Raising a lower bound with batches of operators: 8 electrons in 7 orbitals of thioformaldehyde with its C–H4 bond stretched to 1.70 Å

Thioformaldehyde (CH₂S, SMILES C=S), with its C–H4 bond stretched from 1.08 to 1.70 Å. It lies in the xy plane. Bond lengths in Å: C–S 1.61. We keep 8 electrons in 7 localized RHF/def2-SVP orbitals, and freeze the other 16. Filled in the mean field: 1 = σ(C–S), 2 = σ(C–H4), 3 = πz(C–S), 4 = p(S). Empty: 5 = πz*(C–S), 6 = σ*(C–H4), 7 = σ*(C–S).

Let a_p and b_p remove an up and a down electron from orbital p, and E_pq = a_p†a_q + b_p†b_q. Then H = Σ h_pq E_pq + ½ Σ (pq|rs) (E_pq E_rs − δ_qr E_ps) is defined by these rounded integrals, with h_pq = h_qp and (pq|rs) = (qp|rs) = (rs|pq). Any others are set to zero. That can drop small repulsion integrals, apart from their mean field, which we add to h. With that and the rounding, this H is only a model of the active space. Energies are in millihartree.
h11 = −3945, h22 = −2766, h33 = −3002, h44 = −2811, h55 = −2846, h66 = −2469, h77 = −2770, h12 = −89, h14 = −23, h16 = −36, h17 = −113, h24 = −181, h26 = −444, h27 = −102, h35 = −130, h46 = −5, h67 = −51
(11|11) = 699, (11|22) = 352, (11|33) = 461, (11|44) = 410, (11|55) = 461, (11|66) = 374, (11|77) = 568, (22|22) = 522, (22|33) = 291, (22|44) = 233, (22|55) = 346, (22|66) = 505, (22|77) = 326, (33|33) = 410, (33|44) = 367, (33|55) = 406, (33|66) = 301, (33|77) = 423, (44|44) = 459, (44|55) = 338, (44|66) = 248, (44|77) = 400, (55|55) = 455, (55|66) = 360, (55|77) = 438, (66|66) = 526, (66|77) = 349, (77|77) = 522
(12|12) = 16, (13|13) = 55, (14|14) = 30, (15|15) = 23, (16|16) = 18, (17|17) = 120, (25|25) = 19, (26|26) = 157, (27|27) = 14, (34|34) = 17, (35|35) = 120, (37|37) = 25, (46|46) = 23, (47|47) = 24, (56|56) = 17, (57|57) = 31, (67|67) = 19
(11|16) = −15, (11|17) = 59, (11|24) = 37, (11|26) = 114, (11|27) = 23, (11|35) = 47, (22|12) = 26, (22|14) = 14, (22|16) = 26, (22|17) = 73, (22|35) = 91, (22|46) = 53, (33|24) = 21, (33|26) = 75, (33|27) = 14, (33|46) = −12, (44|17) = −56, (44|24) = 14, (44|26) = 41, (44|27) = 20, (44|35) = −65, (44|46) = −46, (55|17) = 55, (55|24) = 23, (55|26) = 107, (55|35) = 59, (66|12) = 20, (66|16) = 20, (66|17) = 81, (66|35) = 91, (66|46) = 54, (77|17) = 39, (77|24) = 28, (77|26) = 104, (77|27) = 17, (77|35) = 22
(12|14) = 14, (12|16) = 15, (12|17) = 13, (12|35) = 13, (12|67) = 12, (13|15) = 16, (13|25) = 13, (13|57) = 36, (14|47) = −20, (14|67) = 13, (15|37) = 19, (15|57) = 14, (16|67) = 14, (17|26) = 44, (17|35) = 90, (17|46) = 31, (23|25) = 12, (24|26) = 30, (25|56) = 16, (26|35) = 44, (27|67) = 13, (34|45) = −12, (35|46) = 35

E₀ is the lowest energy of this finite-basis H for 8 electrons with total spin 0. ⟨H⟩ is linear in the moments γ_pq = ⟨E_pq⟩ and Γ(pq|rs) = ⟨E_pq E_rs⟩ − δ_qr γ_ps, the spin-free one- and two-electron reduced density matrices (RDMs). As H is real, we can take the state to be real, with γ_pq = γ_qp and Γ(pq|rs) = Γ(rs|pq) = Γ(qp|sr). Minimizing ⟨H⟩ over all values of the moments that meet a chosen set of necessary conditions is a semidefinite program, and gives a lower bound (the variational 2-RDM method, or bootstrap).

Our operators are the excitations E_pq, the triplet excitations M_pq = √6 b_p†a_q, the singlet pairs S_pq = b_q a_p + b_p a_q, the triplet pairs T_pq = √6 a_q a_p, the hole pairs S† and T†, and c_p = √2 a_p and c†. The square roots only clear fractions. Averaging a state over all directions of its spin leaves γ and Γ unchanged, so we always do so, for trial states too. Then γ and Γ determine the averages of our operators' products.

The N-representability conditions that we impose are:
- Sum rules, two for the number of electrons and one for the total spin: Σ γ_pp = 8, Σ_r Γ(pq|rr) = 7γ_pq and Σ_r Γ(pr|rq) = −2γ_pq.
- Box bounds: 0 ≤ γ_pp ≤ 2, 0 ≤ Γ(pp|qq) ≤ 4, and any other γ is within ±1 and Γ within ±2.
- ⟨A†A⟩ ≥ 0 for each single operator A above.
- The square O†O has ⟨O†O⟩ ≥ 0 for every real combination O of the operators in a chosen basis, so that their moment matrix ⟨A†B⟩ is positive semidefinite. It has a block for each type of operator, and the constant 1 counts as type E. Complete blocks give the P (S, T), Q (S†, T†) and G (E, M) conditions.

This H is small enough to diagonalize, so we do that first. To make a trial state, we take the main kets of the exact lowest state, and optimize and round their amplitudes. This trial state, which we don't normalize, gives an upper bound. In its kets, pq creates the singlet pair a_p†b_q† + a_q†b_p†, and pp creates a_p†b_p†.
ψ = 200|11 22 33 44⟩ − 39|11 33 44 66⟩ − 38|11 22 44 55⟩ − 11|22 33 44 77⟩ + 8|11 44 55 66⟩ + 7|11 22 35 44⟩ − 7|11 22 35 46⟩ − 6|11 24 33 66⟩ − 6|17 22 35 44⟩ − 5|11 22 33 66⟩ − 5|11 26 35 44⟩ + 5|13 22 44 57⟩ − 4|11 22 33 77⟩ − 4|11 22 44 77⟩ − 4|17 26 33 44⟩ + 3|11 22 33 46⟩ − 3|11 33 44 55⟩ − 3|17 22 33 46⟩ + 3|22 44 55 77⟩ + 2|11 22 46 55⟩ − 2|17 22 33 44⟩ + 2|17 22 44 55⟩ − 2|22 33 44 55⟩ + 2|33 44 66 77⟩ + |11 22 35 66⟩ + |11 24 35 66⟩ − |11 33 44 67⟩ − |12 33 44 66⟩ − |13 44 57 66⟩ + |17 22 46 55⟩ + |17 26 44 55⟩ + |17 35 44 66⟩ − |22 33 44 66⟩ + |22 35 46 77⟩ + |26 35 44 77⟩
Its energy is U ≈ −14829.550, and its correlation energy, counted from its first ket, is 92. The orbitals hold 1.98, 1.92, 1.91, 1.99, 0.09, 0.09 and 0.02 electrons. By the gap we mean U minus the lower bound, and by a gain or loss a rise or fall of the lower bound. We also solve with complete blocks beforehand, and use that bound and E₀ to judge our progress and decide when to stop.

We start from 49 operators, and add 24 by a quick search that, after each solve, takes the candidate with the highest estimated gain per operator. That gives this basis:
Complete blocks: S, T
Block E: E11, E12, E17, E22, E26, E33, E35, E44, E46, E53, E62, E64, E66
Block S†: S11†, S12†, S14†, S22†, S33†, S35†, S44†
Block T†: T13†, T15†, T34†, T45†
The bound is then −15213.

For a large molecule, one solve for each operator is too slow, so here we add batches of up to 8. A candidate is an operator or small group that would give its block a negative eigenvalue at the minimizer, and its square is that of the lowest eigenvector. In each round we shortlist up to 80 candidates, by cheap estimates that use ψ. Choices are made before rounding, and ties or very near ties are broken arbitrarily. Gains, losses and computed bounds follow from the rounded gaps, so a very small gain or loss shows as zero. Moments, matrix entries, weights and other diagnostics are each rounded from unrounded values, so they can disagree in the last digits, or show as zero when small. Numbers are computed in floating point unless they are called proved. Proved bounds are rounded outwards, and the windows between them come from the printed numbers, as do percentages. By the minimizer we mean the optimal moments, taken near their analytic centre if they aren't unique.

If a square averages to −v at the minimizer, forcing it up to zero should raise the bound by about kv²/2, where k is its stiffness. A new operator often gains more than that, since it allows other squares too. One extra solve gives the stiffness of every square: 1/k = gᵀ(∇²Φ)⁻¹g, where g is the gradient of that average with respect to the independent moments, and Φ = −μ Σ log det is the interior-point solver's barrier, summed over the blocks and scalar inequalities, at the central path's point with μ = gap/200.

Candidates can overlap, if they push the minimizer the same way. With C_ij = g_iᵀ(∇²Φ)⁻¹g_j, the overlap of two is C_ij/√(C_ii C_jj), and a batch's joint estimate is the maximum of w·v − wᵀCw/2 over weights w ≥ 0. We fill batches in several ways: by violation per operator, by estimate per operator, by whatever adds most to the joint estimate per operator, and by estimate within each of the two most promising blocks, if that gives a full batch that is new. To offset the factors √6, we divide the violations in blocks M, T and T† by 3 before comparing them. We then solve again for each batch and keep the best. The gains of single candidates and pairs are shown only for comparison, and the pairs are mostly those with the lowest and highest overlaps.

The dual solution is a certificate: it writes ⟨H⟩ as the bound plus nonnegative terms, such as weighted squares. A term's slack is its value in ψ, so the slacks add up to the gap and show where the bound, or ψ, falls short. In a tight certificate, an operator's square can therefore have a large weight only if the operator nearly annihilates ψ. A certificate's split into squares isn't unique, so squares that we quote in different places can come from different splits.

Round 1. The gap is 383.
Slack in each block or other part of the certificate, leaving out any that rounds to zero: box bounds 13, single operators 5, E 60, S 241, S† 6, T 57, T† 1.
Terms with most slack, taking at most one from each block: the square of S26 + 0.82 S24 − 0.56 S22 + 0.45 S11 + … with weight 29 has 95; the square of E17 + 0.63 E35 + 0.59 E22 − 0.58 E44 + … with weight 123 has 39; the square of T35 − 0.78 T26 − 0.62 T67 + 0.53 T12 + … with weight 12 has 19.
The candidates in any of the batches:
add | lowest eigenvector of the enlarged matrix | eigenvalue −v | eigenvector's square in ψ | k | kv²/2 | gain
1 | 0.6 E26 − 0.3 E22 + 0.2 E62 + 0.7 + … | −0.11 | 0.068 | 2600 | 16 | 32
E13, E25, E31 | 0.7 E25 + 0.5 E13 + 0.5 E31 | −1.3 | 0.03 | 55 | 46 | 32
E14 | 0.7 E14 + 0.4 E12 + 0.3 E26 + 0.3 E22 + … | −1.1 | 0.06 | 22 | 13 | 19
E16 | 0.7 E16 + 0.5 E22 − 0.3 E33 + 0.3 E12 + … | −1.0 | 0.10 | 42 | 21 | 32
E24 | 0.8 E24 + 0.4 E44 − 0.3 E11 − 0.3 E33 + … | −1.4 | 0.26 | 20 | 20 | 27
E41 | 0.7 E41 + 0.5 E12 + 0.3 E26 + 0.3 E22 + … | −0.93 | 0.095 | 31 | 13 | 18
E42 | 0.7 E42 − 0.3 E11 + 0.3 E22 + 0.3 E26 + … | −1.2 | 0.31 | 20 | 14 | 22
S16† | 0.7 S16† − 0.6 S11† + 0.3 S14† + 0.1 S12† + … | −0.55 | 0.015 | 51 | 8 | 10
S17† | 0.7 S17† − 0.4 S44† − 0.4 S22† + 0.3 S12† + … | −0.55 | 0.039 | 100 | 15 | 16
S24† | 0.7 S24† + 0.6 S11† + 0.3 S44† + 0.2 S14† + … | −1.6 | 0.01 | 21 | 27 | 18
S26† | 0.7 S26† + 0.5 S12† − 0.3 S22† + 0.2 S44† + … | −0.58 | 0.028 | 82 | 14 | 21
S27† | 0.7 S27† + 0.6 S11† − 0.3 S22† + 0.2 S12† + … | −0.55 | 0.052 | 42 | 6 | 10
S46† | 0.8 S22† + 0.6 S46† + 0.1 S12† + 0.05 S14† + … | −0.92 | 0.10 | 48 | 20 | 17
S66† | 0.8 S22† + 0.3 S11† + 0.3 S66† + 0.2 S44† + … | −0.31 | 0.070 | 130 | 6 | 9
S77† | 0.9 S11† + 0.3 S77† + 0.3 S33† + 0.1 S44† + … | −0.39 | 0.26 | 230 | 17 | 17
T12†, T26†, T35† | 0.7 T12† + 0.6 T35† − 0.4 T26† | −2.1 | <0.01 | 29 | 64 | 30
T12†, T35† | 0.7 T12† + 0.7 T35† | −1.8 | <0.01 | 20 | 32 | 14
T25† | 0.7 T25† + 0.5 T45† + 0.3 T13† + 0.3 T34† + … | −1.8 | 0.10 | 5.0 | 8 | 15
Some pairs of them:
one | other | overlap | gain from both
1 | E42 | −0.17 | 57
E13, E25, E31 | T12†, T35† | 0.63 | 33
E24 | E42 | 0.86 | 43
E42 | S77† | −0.03 | 41
The batches:
filled by | candidates | sum of estimates | joint estimate | gain
most violated | S24†; E24; E42; E14; E16; E41; S46†; T25† | 136 | 85 | 143
highest estimates | S24†; E16; T12†, T26†, T35†; S46†; E24; S77† | 169 | 161 | 147
best joint estimate | S24†; E16; 1; S46†; T12†, T35†; S77†; S16† | 141 | 181 | 146
block E only | E16; E24; 1; E42; E13, E25, E31; E41 | 130 | 137 | 207
block S† only | S24†; S46†; S77†; S17†; S26†; S16†; S27†; S66† | 113 | 107 | 179
We keep the constant, E13, E16, E24, E25, E31, E41 and E42. The new certificate has E31 in the square of E13 + 0.94 E31 + 0.8 E25, with weight 16, and its cross terms with E31 supply 24 of the coefficient 26 of Γ(13|25) in ⟨H⟩.

Round 2. The gap is 176.4.
Terms with most slack: the square of S77 + 0.42 S11 + 0.3 S26 + 0.22 S27 + … with weight 68 has 38; the square of E17 + 0.57 E35 − 0.56 E44 + 0.46 E53 + … with weight 149 has 35.
The off-diagonal moments that lower the minimizer's energy most, relative to ψ, are γ24 = 0.35 (0.01 in ψ; coefficient −362 in ⟨H⟩, counting every term with this moment), Γ(17|17) = −0.61 (−0.11 in ψ; coefficient 120 in ⟨H⟩), Γ(11|26) = −0.18 (0.00 in ψ; coefficient 228 in ⟨H⟩) and γ12 = 0.20 (0.00 in ψ; coefficient −178 in ⟨H⟩).
The candidates in any of the batches:
add | eigenvector | −v | in ψ | k | kv²/2 | gain
E21 | 0.6 E21 + 0.4 E41 + 0.4 E17 + 0.3 E16 + … | −0.38 | 0.059 | 87 | 6.3 | 15.2
E23 | 0.7 E23 + 0.6 E13 + 0.4 E25 + … | −0.71 | 0.041 | 22 | 5.5 | 13.6
E27 | 0.7 E27 − 0.4 E24 + 0.3 E11 − 0.2 E22 + … | −0.60 | 0.080 | 28 | 5.0 | 13.6
E32, E34 | 0.7 E32 + 0.6 E34 + 0.3 E31 + 0.2 E25 + … | −0.92 | 0.079 | 16 | 6.8 | 11.8
E57 | 0.6 E13 + 0.6 E57 + 0.4 E31 + 0.1 E25 | −0.35 | 0.011 | 160 | 10 | 13.9
E67 | 0.7 E67 + 0.4 E17 + 0.4 E12 + 0.3 E24 + … | −0.28 | 0.055 | 82 | 3.2 | 7.5
E71 | 0.7 E17 + 0.3 E71 + 0.3 E26 + 0.3 E12 + … | −0.23 | 0.16 | 430 | 11 | 42.3
E75 | 0.6 E31 + 0.6 E75 + 0.5 E13 + 0.3 E25 | −0.32 | 0.045 | 170 | 8.7 | 15.7
E76 | 0.7 E76 + 0.4 E26 + 0.4 E12 + 0.2 E41 + … | −0.24 | 0.10 | 130 | 3.7 | 9.1
M35, M44 | 0.8 M35 + 0.6 M44 | −1.0 | 0.14 | 37 | 19 | 13.0
S17† | 0.7 S17† − 0.5 S44† + 0.3 S12† − 0.3 S22† + … | −0.56 | 0.030 | 100 | 16 | 18.9
S24† | 0.7 S24† − 0.7 S33† − 0.2 S44† − 0.1 S35† + … | −1.2 | 0.08 | 2.3 | 1.7 | 2.5
S26† | 0.7 S26† + 0.7 S11† + 0.2 S12† + 0.2 S44† + … | −0.46 | 0.014 | 39 | 4.1 | 4.4
S27† | 0.7 S11† + 0.7 S27† − 0.3 S22† + 0.2 S12† + … | −0.49 | 0.051 | 56 | 6.7 | 7.3
S47† | 0.7 S14† − 0.6 S47† + 0.2 S12† − 0.1 S11† + … | −0.29 | 0.008 | 140 | 5.9 | 6.2
S55† | 0.8 S33† + 0.3 S44† + 0.3 S11† + 0.3 S55† + … | −0.20 | 0.065 | 70 | 1.4 | 1.9
S66† | 0.7 S22† + 0.3 S11† + 0.3 S35† + 0.2 S66† + … | −0.19 | 0.037 | 77 | 1.4 | 2.6
S77† | 0.9 S11† + 0.3 S77† + 0.2 S33† + 0.2 S44† + … | −0.40 | 0.25 | 260 | 21 | 20.6
Some pairs of them:
one | other | overlap | gain from both
E32, E34 | S55† | 0.02 | 13.4
E57 | E75 | 0.90 | 16.9
E57 | S17† | −0.19 | 31.1
E71 | S77† | 0.52 | 47.4
The batches:
filled by | candidates | sum of estimates | joint estimate | gain
most violated | S24†; E23; E27; S17†; S27†; E32, E34; S26† | 45.8 | 42 | 65.8
highest estimates | S77†; S17†; E71; E57; M35, M44; E75; S27† | 92.4 | 65 | 88.7
best joint estimate | S77†; S17†; M35, M44; E57; E21; E23; S47† | 83.7 | 87 | 84.6
block S† only | S77†; S17†; S27†; S47†; S26†; S24†; S66†; S55† | 58.2 | 52 | 78.9
block E only | E71; E57; E75; E21; E23; E27; E76; E67 | 53.4 | 44 | 104.7
We keep E21, E23, E27, E57, E67, E71, E75 and E76.

Round 3. The gap is 71.7.
Off the diagonal, the energy is lowered most by γ24 = 0.20 (0.01 in ψ; coefficient −362 in ⟨H⟩), Γ(11|26) = −0.11 (0.00 in ψ; coefficient 228 in ⟨H⟩), Γ(44|46) = 0.20 (0.02 in ψ; coefficient −92 in ⟨H⟩) and Γ(26|26) = −0.48 (−0.37 in ψ; coefficient 157 in ⟨H⟩).
The candidates in any of the batches:
add | eigenvector | −v | in ψ | k | kv²/2 | gain
E15 | 0.7 E15 + 0.6 E25 + 0.3 E23 + 0.2 E13 + … | −0.21 | 0.011 | 72 | 1.6 | 4.9
E34 | 0.7 E34 − 0.7 E23 + 0.08 E25 + 0.04 E75 + … | −0.72 | 0.080 | 2.5 | 0.6 | 0.5
E43 | 0.7 E43 + 0.7 E23 + 0.3 E25 − 0.09 E13 + … | −0.69 | 0.028 | 10 | 2.4 | 4.8
E47 | 0.7 E47 − 0.5 E41 − 0.3 E22 − 0.2 E12 + … | −0.37 | 0.025 | 27 | 1.8 | 5.6
M14, M47 | 0.7 M14 + 0.7 M47 | −0.68 | 0.030 | 30 | 6.9 | 5.5
M17, M44 | 0.8 M17 + 0.7 M44 | −0.49 | 0.023 | 34 | 4.1 | 5.6
M22, M42 | 0.7 M22 + 0.7 M42 | −0.59 | 0.029 | 16 | 2.8 | 3.7
M32, M43 | 0.7 M32 + 0.7 M43 | −2.2 | 0.14 | 0.29 | 0.7 | 0.3
M35, M44 | 0.8 M35 + 0.6 M44 | −0.35 | 0.14 | 21 | 1.3 | 2.3
M35, M53 | M35 − 0.3 M53 | −0.37 | 0.034 | 28 | 1.9 | 3.4
S16† | 0.7 S16† + 0.5 S35† − 0.4 S14† + 0.3 S22† + … | −0.17 | 0.036 | 28 | 0.4 | 1.0
S17† | 0.7 S17† − 0.7 S44† − 0.2 S33† + 0.1 S35† + … | −0.50 | 0.022 | 85 | 11 | 9.8
S24† | 0.7 S24† − 0.7 S33† + 0.1 S35† − 0.08 S44† + … | −1.5 | 0.07 | 0.65 | 0.7 | 0.8
S26† | 0.7 S26† − 0.6 S33† + 0.2 S44† + 0.2 S11† + … | −0.40 | 0.061 | 37 | 3.0 | 3.4
S47† | 0.7 S14† − 0.7 S47† − 0.09 S33† − 0.06 S35† + … | −0.27 | 0.005 | 170 | 6.2 | 6.5
S55† | 0.7 S33† + 0.5 S11† + 0.3 S55† + 0.2 S35† + … | −0.26 | 0.077 | 81 | 2.7 | 3.9
S66† | 0.7 S22† + 0.4 S44† + 0.3 S11† + 0.2 S66† + … | −0.20 | 0.026 | 73 | 1.5 | 2.2
S77† | 0.8 S11† + 0.5 S44† + 0.4 S33† + 0.2 S77† + … | −0.11 | 0.071 | 460 | 2.8 | 3.0
Some pairs of them:
one | other | overlap | gain from both
E34 | S24† | 0.98 | 1.4
E43 | E47 | 0.06 | 9.1
M32, M43 | S24† | 0.99 | 0.8
M35, M44 | S17† | −0.16 | 12.1
The batches:
filled by | candidates | sum of estimates | joint estimate | gain
most violated | S24†; E34; E43; S17†; S26†; E47; M32, M43 | 20.2 | 19 | 23.6
highest estimates | S17†; S47†; M14, M47; S26†; S55†; S77†; E43 | 35.0 | 25 | 29.7
best joint estimate | S17†; S26†; S47†; E15; E43; S55†; M35, M44 | 28.2 | 29 | 29.9
block S† only | S17†; S47†; S26†; S55†; S77†; S66†; S24†; S16† | 28.3 | 24 | 33.0
block M only | M14, M47; M17, M44; M22, M42; M35, M53 | 15.7 | 13 | 20.9
We keep S16†, S17†, S24†, S26†, S47†, S55†, S66† and S77†. The new certificate has S77† in the square of S11† + 0.39 S33† + 0.35 S44† + 0.15 S77† + …, with weight 35, and its cross terms with S77† supply 21 of the coefficient 120 of Γ(17|17) in ⟨H⟩.

Round 4. The gap is 38.7.
The candidates in any of the batches:
add | eigenvector | −v | in ψ | k | kv²/2 | gain
E15 | 0.7 E15 + 0.5 E25 + 0.5 E23 + 0.1 E13 + … | −0.22 | 0.019 | 42 | 1.0 | 2.6
E43 | 0.7 E23 + 0.7 E43 + 0.2 E25 − 0.08 E13 + … | −0.33 | 0.032 | 13 | 0.7 | 2.0
E45 | 0.7 E45 + 0.4 E25 − 0.4 E13 − 0.3 E23 + … | −0.10 | 0.010 | 21 | 0.1 | 0.2
E47 | 0.7 E47 − 0.3 E27 − 0.3 E12 − 0.3 E16 + … | −0.10 | 0.013 | 33 | 0.2 | 1.0
E55 | 0.5 E55 − 0.5 E42 − 0.4 E24 + 0.3 E35 + … | −0.074 | 0.051 | 89 | 0.2 | 3.1
E77 | 0.6 E77 − 0.4 E66 + 0.3 E26 − 0.3 E22 + … | −0.060 | 0.013 | 330 | 0.6 | 3.1
M33, M42, M55 | 0.7 M33 − 0.6 M42 + 0.3 M55 | −0.51 | 0.021 | 16 | 2.1 | 5.4
M35, M53 | M35 − 0.2 M53 | −0.20 | 0.010 | 71 | 1.4 | 2.4
S23†, S34† | 0.7 S23† + 0.7 S34† | −0.28 | 0.005 | 26 | 1.0 | 1.9
S27† | 0.6 S27† + 0.6 S47† − 0.3 S14† − 0.3 S16† + … | −0.094 | 0.019 | 41 | 0.2 | 2.7
S34†, S45† | 0.7 S34† − 0.7 S45† | −0.21 | 0.003 | 62 | 1.4 | 3.4
T23† | 0.7 T34† + 0.6 T23† − 0.3 T45† + 0.2 T13† | −0.19 | 0.009 | 7.4 | 0.1 | 0.8
T25† | 0.6 T25† − 0.5 T34† + 0.4 T45† − 0.4 T13† + … | −0.17 | 0.074 | 13 | 0.2 | 0.3
T26†, T46† | 0.8 T26† + 0.6 T46† | −0.21 | 0.002 | 120 | 2.6 | 4.1
T27†, T47† | 0.8 T47† + 0.7 T27† | −0.14 | 0.091 | 53 | 0.5 | 0.5
T37† | 0.8 T15† + 0.5 T37† − 0.3 T45† − 0.3 T34† + … | −0.081 | 0.020 | 36 | 0.1 | 1.1
T56† | 0.9 T34† − 0.4 T45† + 0.1 T56† + 0.04 T15† + … | −0.051 | 0.028 | 190 | 0.2 | 0.4
Some pairs of them:
one | other | overlap | gain from both
E43 | T23† | 0.91 | 2.5
E77 | T25† | −0.07 | 3.9
M33, M42, M55 | S23†, S34† | 0.87 | 5.4
T25† | T56† | −0.29 | 1.0
The batches:
filled by | candidates | sum of estimates | joint estimate | gain
most violated | E43; E15; S23†, S34†; E45; E47; S27†; E55 | 3.4 | 2.5 | 9.4
highest estimates | T26†, T46†; E15; E43; M33, M42, M55; E77 | 7.0 | 5.0 | 9.9
best joint estimate | T26†, T46†; E15; M35, M53; E77; S34†, S45† | 7.0 | 6.2 | 11.5
block T† only | T26†, T46†; T27†, T47†; T56†; T25†; T23†; T37† | 3.7 | 3.4 | 6.3
We keep E15, E77, M35, M53, S34†, S45†, T26† and T46†. The sum E11 + E77 counts the electrons in σ(C–S) and σ*(C–S) together, and that number fluctuates much less than its parts: its variance is 0.0034 in ψ, against 0.027 for E77 alone. The new certificate has E77 in the square of E26 − E35 + 0.55 E77 + 0.39 E11 − 1.16 + …, with weight 30.

Round 5. The gap is 27.19.
The candidates in any of the batches:
add | eigenvector | −v | in ψ | k | kv²/2 | gain
E14 | 0.7 E14 + 0.6 E27 + 0.3 E67 + 0.1 E26 + … | −0.10 | 0.014 | 19 | 0.10 | 0.90
E32 | 0.8 E15 − 0.6 E32 + 0.2 E13 + 0.1 E75 + … | −0.063 | 0.031 | 240 | 0.48 | 0.80
E37 | 0.7 E37 + 0.4 E23 + 0.4 E25 + 0.3 E15 + … | −0.059 | 0.018 | 150 | 0.26 | 0.95
E45 | 0.7 E45 + 0.5 E23 + 0.4 E25 + 0.3 E15 + … | −0.14 | 0.025 | 2.9 | 0.03 | 0.12
E47 | 0.7 E47 − 0.6 E12 − 0.2 E67 − 0.1 E16 + … | −0.11 | 0.009 | 18 | 0.11 | 0.49
E52 | 0.6 E25 + 0.5 E13 + 0.4 E23 + 0.05 E52 + … | −0.0054 | 0.023 | 11000 | 0.16 | 0.36
E61 | 0.6 E27 − 0.4 E16 − 0.4 E41 − 0.09 E61 + … | −0.014 | 0.016 | 1400 | 0.14 | 0.59
E65 | 0.6 E65 + 0.5 E15 + 0.4 E25 + 0.4 E23 + … | −0.071 | 0.040 | 65 | 0.16 | 0.45
E73 | E15 − 0.2 E23 − 0.1 E13 + 0.1 E73 + … | −0.024 | 0.028 | 1700 | 0.49 | 0.48
M17 | 0.8 M17 + 0.6 M35 − 0.2 M53 | −0.069 | 0.051 | 320 | 0.76 | 1.20
M22 | 0.7 M22 − 0.7 M35 + 0.1 M53 | −0.052 | 0.012 | 210 | 0.28 | 0.57
M33 | 0.7 M35 + 0.7 M33 − 0.1 M53 | −0.061 | 0.017 | 150 | 0.28 | 0.47
M46 | 0.7 M46 − 0.7 M35 + 0.2 M53 | −0.19 | 0.031 | 3.6 | 0.06 | 0.01
M55 | 0.9 M35 − 0.5 M55 − 0.2 M53 | −0.037 | 0.0091 | 150 | 0.10 | 0.34
M64 | M35 − 0.2 M53 + 0.08 M64 | −0.039 | 0.048 | 32 | 0.02 | 0.01
M66 | 0.7 M66 + 0.7 M35 − 0.1 M53 | −0.032 | 0.019 | 84 | 0.04 | 0.09
M71 | M35 − 0.2 M53 − 0.1 M71 | −0.054 | 0.036 | 350 | 0.51 | 0.82
S25† | 0.7 S25† + 0.6 S34† + 0.3 S45† | −0.14 | 0.038 | 1.9 | 0.02 | 0.00
S27† | 0.6 S27† + 0.5 S33† + 0.4 S44† − 0.2 S12† + … | −0.072 | 0.029 | 26 | 0.07 | 0.73
S36† | 0.7 S34† + 0.7 S36† − 0.07 S45† | −0.088 | 0.043 | 26 | 0.10 | 0.08
S46† | 0.7 S33† + 0.7 S46† − 0.2 S44† − 0.1 S26† + … | −0.21 | 0.005 | 4.8 | 0.11 | 1.34
T17† | 0.7 T17† + 0.7 T46† + … | −0.063 | 0.0033 | 180 | 0.36 | 0.49
T37† | 0.8 T15† + 0.4 T13† + 0.4 T37† − 0.3 T45† + … | −0.031 | 0.0091 | 190 | 0.09 | 0.44
Some pairs of them:
one | other | overlap | gain from both
E14 | E47 | 0.95 | 1.37
E37 | M17 | −0.02 | 2.12
E37 | M22 | −0.17 | 1.40
E45 | S25† | 0.98 | 0.14
The batches:
filled by | candidates | sum of estimates | joint estimate | gain
most violated | S46†; S25†; E45; E47; E14; S36†; S27†; E65 | 0.70 | 0.53 | 3.34
highest estimates | M17; M71; E32; E73; T17†; M22; M33; E37 | 3.42 | 2.1 | 7.41
best joint estimate | M17; E32; M22; E73; E37; T17†; M33; T37† | 3.00 | 2.3 | 5.59
block E only | E32; E73; E37; E65; E52; E61; E47; E14 | 1.90 | 1.3 | 5.12
block M only | M17; M71; M22; M33; M55; M46; M66; M64 | 2.05 | 1.3 | 6.10
We keep E32, E37, E73, M17, M22, M33, M71 and T17†. The new certificate has E73 in the square of E37 + 0.32 E15 − 0.26 E13 + 0.08 E73 + …, with weight 58, and its cross terms with E73 supply 9.1 of the coefficient 25 of Γ(37|37) in ⟨H⟩.

Round 6. The gap is 19.78.
Terms with most slack: the square of E17 + 0.75 E35 − 0.54 E44 + 0.94 + … with weight 165 has 3.1; the square of S11† + 0.88 S22† + 0.22 S66† + 0.18 S35† + … with weight 33 has 1.4.
Off the diagonal, the energy is lowered most by Γ(44|46) = 0.11 (0.02 in ψ; coefficient −92 in ⟨H⟩), Γ(35|46) = −0.22 (−0.13 in ψ; coefficient 70 in ⟨H⟩) and Γ(35|66) = −0.04 (0.00 in ψ; coefficient 182 in ⟨H⟩).
The candidates in any of the batches:
add | eigenvector | −v | in ψ | k | kv²/2 | gain
E14 | 0.7 E14 − 0.7 E27 + 0.1 E67 + 0.1 E24 + … | −0.091 | 0.011 | 10 | 0.04 | 0.59
E34 | 0.7 E25 + 0.6 E34 − 0.2 E32 − 0.1 E15 + … | −0.086 | 0.038 | 0.79 | <0.01 | 0.00
E43 | 0.7 E25 + 0.7 E43 + 0.1 E31 + 0.1 E13 + … | −0.077 | 0.0069 | 0.78 | <0.01 | 0.02
E45 | 0.7 E45 − 0.4 E32 + 0.4 E15 + 0.3 E25 + … | −0.11 | 0.023 | 1.4 | 0.01 | 0.03
E47 | 0.7 E47 + 0.6 E12 + 0.2 E33 − 0.1 E67 + … | −0.092 | 0.012 | 12 | 0.05 | 0.92
E51 | 0.7 E15 + 0.6 E37 + 0.2 E57 + 0.08 E51 + … | −0.012 | 0.019 | 5000 | 0.36 | 0.59
E56 | 0.7 E56 + 0.5 E13 − 0.3 E15 + 0.3 E32 + … | −0.037 | 0.037 | 19 | 0.01 | 0.06
E61 | 0.7 E27 − 0.4 E16 − 0.3 E67 − 0.08 E61 + … | −0.011 | 0.014 | 1700 | 0.10 | 0.44
E65 | 0.6 E65 + 0.5 E25 + 0.4 E15 + 0.3 E23 + … | −0.045 | 0.032 | 73 | 0.07 | 0.19
E72 | 0.7 E16 − 0.3 E27 + 0.3 E22 − 0.06 E72 + … | −0.0069 | 0.013 | 1400 | 0.03 | 0.20
E74 | 0.7 E16 + 0.3 E22 + 0.3 E12 − 0.06 E74 + … | −0.0053 | 0.013 | 1900 | 0.03 | 0.10
M12 | 0.6 M35 − 0.6 M22 − 0.4 M12 + 0.3 M33 + … | −0.010 | 0.019 | 450 | 0.02 | 0.09
M46 | 0.7 M46 − 0.6 M33 − 0.5 M35 − 0.09 M22 + … | −0.19 | 0.020 | 3.6 | 0.06 | 0.03
M55 | 0.7 M55 − 0.5 M35 − 0.4 M22 − 0.1 M17 + … | −0.052 | 0.018 | 44 | 0.06 | 0.27
M66 | 0.9 M66 − 0.3 M33 + 0.3 M22 − 0.1 M17 + … | −0.037 | 0.024 | 140 | 0.10 | 0.30
S23† | 0.7 S23† + 0.6 S45† − 0.5 S34† | −0.093 | 0.0035 | 1.1 | <0.01 | 0.00
S25† | 0.7 S25† + 0.6 S45† − 0.4 S34† | −0.10 | 0.032 | 3.9 | 0.02 | 0.00
S36† | 0.8 S34† + 0.6 S36† − 0.08 S45† | −0.063 | 0.035 | 29 | 0.06 | 0.01
S46† | 0.7 S46† + 0.7 S33† − 0.2 S44† + 0.1 S55† + … | −0.20 | 0.006 | 5.7 | 0.11 | 1.41
T12† | 0.9 T26† − 0.5 T12† + 0.2 T46† + 0.08 T17† | −0.012 | 0.0020 | 830 | 0.06 | 0.21
T16† | 0.7 T46† + 0.5 T16† + 0.4 T26† − 0.06 T17† | −0.024 | 0.015 | 100 | 0.03 | 0.22
T24† | 0.8 T17† + 0.6 T24† + 0.06 T26† − 0.04 T46† | −0.13 | 0.003 | 2.3 | 0.02 | 0.05
T27† | 0.9 T17† + 0.4 T26† + 0.2 T27† + 0.2 T46† | −0.0083 | 0.0085 | 3700 | 0.13 | 0.44
T35† | 0.7 T17† + 0.7 T35† + … | −0.025 | 0.0010 | 1500 | 0.47 | 0.99
T36† | 0.8 T45† + 0.4 T36† − 0.3 T34† − 0.3 T13† + … | −0.037 | 0.030 | 21 | 0.01 | 0.01
T37† | 0.7 T15† + 0.5 T34† + 0.4 T37† + 0.2 T13† + … | −0.046 | 0.012 | 23 | 0.02 | 0.48
T56† | 0.9 T34† + 0.4 T15† + 0.2 T13† + 0.08 T56† + … | −0.026 | 0.022 | 90 | 0.03 | 0.03
Some pairs of them:
one | other | overlap | gain from both
E14 | T24† | 0.99 | 0.62
E43 | S23† | 0.98 | 0.03
E47 | M46 | 0.01 | 0.93
S25† | T56† | −0.63 | 0.15
The batches:
filled by | candidates | sum of estimates | joint estimate | gain
most violated | S46†; E45; S25†; S23†; E47; E14; E34; E43 | 0.23 | 0.19 | 2.47
highest estimates | T35†; E51; T27†; S46†; E61; M66; E65; M46 | 1.40 | 1.3 | 4.25
best joint estimate | T35†; E51; S46†; T27†; E61; M55; S36†; M12 | 1.31 | 1.3 | 4.19
block T† only | T35†; T27†; T12†; T16†; T56†; T37†; T24†; T36† | 0.77 | 0.70 | 2.61
block E only | E51; E61; E65; E47; E14; E72; E74; E56 | 0.69 | 0.59 | 3.33
We keep E51, E61, E65, M46, M66, S46†, T27† and T35†.

Round 7. The gap is 15.53.
The candidates in any of the batches:
add | eigenvector | −v | in ψ | k | kv²/2 | gain
E36 | 0.7 E36 + 0.5 E15 − 0.2 E32 − 0.2 E31 + … | −0.048 | 0.016 | 170 | 0.20 | 0.33
E43 | 0.7 E25 + 0.7 E43 + 0.1 E23 + 0.1 E65 + … | −0.39 | 0.004 | 0.67 | 0.05 | 0.02
E45 | 0.7 E45 − 0.6 E23 + 0.2 E32 + 0.1 E15 + … | −0.25 | 0.033 | 2.7 | 0.08 | 0.10
E47 | 0.7 E47 + 0.4 E12 − 0.2 E35 − 0.2 E21 + … | −0.057 | 0.010 | 19 | 0.03 | 0.57
E52 | 0.7 E25 + 0.4 E23 − 0.3 E15 + 0.06 E52 + … | −0.0060 | 0.026 | 2100 | 0.04 | 0.13
M12 | 0.7 M35 − 0.5 M12 + 0.5 M33 + 0.1 M17 + … | −0.023 | 0.023 | 240 | 0.06 | 0.20
M16 | 0.6 M35 + 0.6 M16 + 0.4 M33 + 0.2 M46 + … | −0.045 | 0.011 | 71 | 0.07 | 0.15
M24 | 0.7 M35 + 0.7 M24 − 0.2 M53 + 0.07 M17 + … | −0.63 | 0.15 | 0.64 | 0.13 | 0.09
M42 | 0.7 M42 − 0.7 M35 + 0.2 M53 − 0.06 M33 + … | −0.89 | 0.027 | 0.17 | 0.07 | 0.22
M44 | 0.8 M66 + 0.5 M44 + 0.3 M35 + 0.3 M17 + … | −0.042 | 0.0067 | 360 | 0.32 | 1.20
M55 | 0.5 M66 − 0.5 M55 + 0.5 M35 − 0.3 M33 + … | −0.042 | 0.013 | 130 | 0.11 | 0.48
M67 | 0.5 M33 − 0.5 M66 + 0.4 M67 + 0.4 M35 + … | −0.018 | 0.029 | 180 | 0.03 | 0.10
M77 | 0.6 M22 + 0.5 M66 − 0.5 M77 − 0.3 M46 + … | −0.011 | 0.014 | 570 | 0.03 | 0.20
S23† | 0.7 S45† + 0.7 S23† + … | −0.38 | 0.007 | 0.63 | 0.05 | 0.00
S25† | 0.7 S34† − 0.7 S25† − 0.1 S45† | −0.25 | 0.036 | 3.7 | 0.12 | 0.07
T12† | 0.8 T35† + 0.5 T12† − 0.2 T26† − 0.2 T46† + … | −0.028 | 0.0050 | 270 | 0.11 | 0.27
T16† | 0.8 T35† − 0.6 T16† − 0.09 T26† − 0.09 T46† + … | −0.045 | 0.019 | 54 | 0.05 | 0.13
T23† | 0.7 T45† − 0.7 T23† − 0.05 T34† − 0.04 T13† + … | −0.38 | 0.015 | 0.64 | 0.05 | 0.05
T25† | 0.7 T34† − 0.6 T25† − 0.1 T45† − 0.1 T13† + … | −0.24 | 0.087 | 3.8 | 0.11 | 0.20
T36† | 0.7 T45† + 0.5 T34† − 0.4 T13† + 0.3 T36† + … | −0.018 | 0.015 | 240 | 0.04 | 0.11
T37† | 0.8 T15† + 0.4 T13† + 0.4 T37† − 0.2 T34† + … | −0.016 | 0.0084 | 150 | 0.02 | 0.18
T56† | 0.9 T34† + 0.3 T13† + 0.2 T45† + 0.06 T56† + … | −0.013 | 0.0060 | 390 | 0.03 | 0.08
T57† | T13† − 0.1 T15† − 0.08 T34† − 0.03 T57† + … | −0.0048 | 0.0025 | 2600 | 0.03 | 0.12
Some pairs of them:
one | other | overlap | gain from both
E36 | M16 | 0.32 | 0.39
E43 | S23† | 1.00 | 0.03
E43 | T23† | 1.00 | 0.09
S25† | T56† | −0.45 | 0.26
The batches:
filled by | candidates | sum of estimates | joint estimate | gain
most violated | E43; S23†; M42; E45; S25†; M24; T23†; T25† | 0.66 | 0.17 | 0.55
highest estimates | M44; E36; M24; S25†; M55; T25†; T12†; E45 | 1.18 | 0.64 | 2.22
best joint estimate | M44; E36; M24; T56†; M12; T36†; E52; E47 | 0.85 | 0.80 | 2.46
block M only | M44; M24; M55; M16; M42; M12; M77; M67 | 0.82 | 0.54 | 2.37
block T† only | T25†; T12†; T16†; T23†; T36†; T56†; T57†; T37† | 0.44 | 0.46 | 1.35
We keep E36, E47, E52, M12, M24, M44, T36† and T56†.

Round 8. The gap is 13.07.
Terms with most slack: the square of E17 + 0.75 E35 − 0.4 E44 + 0.6 + … with weight 190 has 2.2; the square of S66 + 0.68 S77 + 0.32 S55 − 0.28 S27 + … with weight 36 has 0.8.
Off the diagonal, the energy is lowered most by γ24 = 0.021 (0.008 in ψ; coefficient −362 in ⟨H⟩), Γ(35|46) = −0.19 (−0.13 in ψ; coefficient 70 in ⟨H⟩), Γ(11|26) = −0.023 (−0.003 in ψ; coefficient 228 in ⟨H⟩) and Γ(35|53) = −0.017 (0.014 in ψ; coefficient 120 in ⟨H⟩).
The candidates in any of the batches:
add | eigenvector | −v | in ψ | k | kv²/2 | gain
E14 | 0.6 E14 + 0.4 E35 − 0.3 E16 + 0.3 E67 + … | −0.0085 | 0.010 | 200 | 0.01 | 0.11
E34 | 0.6 E25 − 0.5 E34 + 0.3 E65 + 0.3 E15 + … | −0.056 | 0.037 | 1.2 | <0.01 | 0.02
E43 | 0.7 E43 + 0.6 E25 + 0.2 E23 + 0.2 E65 + … | −0.13 | 0.005 | 4.9 | 0.04 | 0.05
E45 | 0.6 E45 + 0.6 E32 − 0.4 E36 + 0.2 E13 + … | −0.047 | 0.032 | 1.3 | <0.01 | 0.02
E54 | 0.8 E36 − 0.3 E32 − 0.3 E25 − 0.1 E54 + … | −0.017 | 0.028 | 200 | 0.03 | 0.11
E56 | 0.5 E36 − 0.5 E56 − 0.4 E32 + 0.4 E57 + … | −0.017 | 0.027 | 650 | 0.09 | 0.27
E63 | 0.5 E37 − 0.5 E25 − 0.4 E65 + 0.03 E63 + … | −0.0021 | 0.024 | 770 | <0.01 | 0.02
E72 | 0.6 E27 − 0.5 E16 − 0.4 E42 + 0.024 E72 + … | −0.0010 | 0.0086 | 3200 | <0.01 | 0.03
E74 | E47 − 0.1 E42 − 0.1 E16 + 0.06 E74 + … | −0.0080 | 0.0051 | 5700 | 0.18 | 0.38
M26 | 0.6 M33 + 0.5 M35 + 0.3 M26 + 0.3 M17 + … | −0.028 | 0.039 | 180 | 0.07 | 0.36
M42 | 0.7 M35 − 0.7 M42 + 0.2 M33 − 0.1 M24 + … | −0.23 | 0.014 | 1.2 | 0.03 | 0.18
M55 | 0.6 M66 + 0.5 M22 + 0.5 M44 + 0.3 M55 + … | −0.0064 | 0.0047 | 7200 | 0.15 | 0.50
M77 | 0.6 M66 − 0.5 M77 + 0.4 M22 + 0.4 M44 + … | −0.014 | 0.015 | 1300 | 0.13 | 0.44
S13† | 0.7 S13† + 0.7 S34† − 0.2 S45† | −0.040 | 0.0074 | 28 | 0.02 | 0.03
S23† | 0.7 S23† + 0.7 S45† − 0.05 S34† | −0.10 | 0.006 | 3.8 | 0.02 | 0.02
S27† | 0.7 S16† − 0.4 S47† − 0.4 S27† + 0.3 S12† + … | −0.014 | 0.0081 | 2000 | 0.20 | 0.40
T12† | 0.6 T26† − 0.5 T35† + 0.4 T46† − 0.4 T12† + … | −0.0074 | 0.0039 | 1100 | 0.03 | 0.16
T16† | 0.8 T35† − 0.5 T16† − 0.2 T46† − 0.2 T26† + … | −0.013 | 0.016 | 310 | 0.03 | 0.07
T23† | 0.8 T45† − 0.6 T23† + 0.2 T36† − 0.1 T34† + … | −0.12 | 0.012 | 4.5 | 0.03 | 0.06
T24† | 0.7 T35† + 0.7 T24† − 0.03 T46† + … | −0.15 | 0.003 | 0.17 | <0.01 | 0.00
T25† | 0.8 T45† + 0.5 T25† + 0.3 T36† + 0.2 T34† + … | −0.046 | 0.030 | 56 | 0.06 | 0.17
T37† | 0.7 T45† − 0.6 T15† − 0.3 T37† − 0.3 T13† + … | −0.025 | 0.011 | 340 | 0.11 | 0.14
T47† | 0.7 T35† + 0.7 T17† + 0.3 T47† − 0.1 T26† + … | −0.010 | 0.0034 | 62 | <0.01 | 0.06
T57† | T13† + 0.1 T34† + 0.1 T45† − 0.03 T57† + … | −0.0047 | 0.0028 | 3900 | 0.04 | 0.11
Some pairs of them:
one | other | overlap | gain from both
E43 | M42 | 0.99 | 0.28
E56 | M26 | −0.31 | 0.74
M42 | S23† | 1.00 | 0.19
T12† | T16† | −0.06 | 0.25
The batches:
filled by | candidates | sum of estimates | joint estimate | gain
most violated | E43; S23†; M42; E34; T24†; E45; S13†; T23† | 0.14 | 0.06 | 0.49
highest estimates | S27†; E74; M55; M77; T37†; E56; M26; T25† | 0.99 | 0.75 | 1.84
best joint estimate | S27†; E74; E56; M26; T37†; T12†; T57†; M55 | 0.87 | 0.83 | 1.82
block E only | E74; E56; E43; E54; E14; E34; E63; E72 | 0.35 | 0.33 | 1.06
block T† only | T37†; T25†; T57†; T23†; T12†; T16†; T47†; T24† | 0.30 | 0.30 | 0.80
We keep E56, E74, M26, M55, M77, S27†, T25† and T37†. To see why E47 and E74 go together, note that E47|11 22 33 77⟩ = E74|11 22 33 44⟩. These kets have amplitudes −4 and 200 in ψ, so they cancel in E47 + 0.02 E74. Its square averages to 0.00061 in ψ, against 0.0013 for E47 alone.

With 64 operators added, the bound is −14840.78 and the gap is 11.23. We stop here to keep the program small.

To judge what completing one block would gain, we can add up kv²/2 over the negative eigenvectors that it would have at the last minimizer:
block | lowest eigenvalue | Σ kv²/2 | gain
E | −0.044 | 0.02 | 0.51
M | −0.080 | 0.24 | 1.91
S† | −0.047 | 0.09 | 0.86
T† | −0.064 | 0.07 | 0.58
Completing every block, which gives all of P, Q and G, would leave a gap of 8.60. Adding the T1 and T2 conditions as well, ⟨O†O + OO†⟩ ≥ 0 for every cubic O, would leave 1.683.

The sum-of-squares certificate for the conditions that we chose, rounded to rational numbers and verified in exact arithmetic, proves E₀ ≥ −14840.79. These are some of its main squares:
weight | operator | slack
388 | E17 + 0.26 E35 − 0.22 E44 + 0.67 + … | 1.0
161 | E26 + 0.26 E46 − 0.22 E66 + 0.73 + … | 0.7
109 | E35 + 0.42 E66 + 0.39 E22 − 0.29 + … | 0.9
56 | S66 − 0.41 S26 + 0.21 S22 + 0.12 S77 + … | 0.6
51 | S26† − 0.64 S22† − 0.47 S46† + 0.39 S24† + … | 0.4
50 | E22 + 0.96 E66 − 0.5 E11 − 1.01 + … | 0.8
Since E17 puts an electron into the nearly full σ(C–S), it nearly annihilates ψ, and its square averages to only 0.025 there.
Since E46 puts an electron into the nearly full p(S), it nearly annihilates ψ, and its square averages to only 0.015 there.
The sum E22 + E66 counts the electrons in σ(C–H4) and σ*(C–H4) together, and that number fluctuates much less than its parts: its variance is 0.011 in ψ, against 0.16 for E66 alone.

With the trial state, we have proved −14840.79 ≤ E₀ ≤ −14829.54, a window of 11.25, or 12% of ψ's correlation energy. Our earlier diagonalization gave E₀ ≈ −14830.89, so the lower bound is off by 9.90 and the upper by 1.35.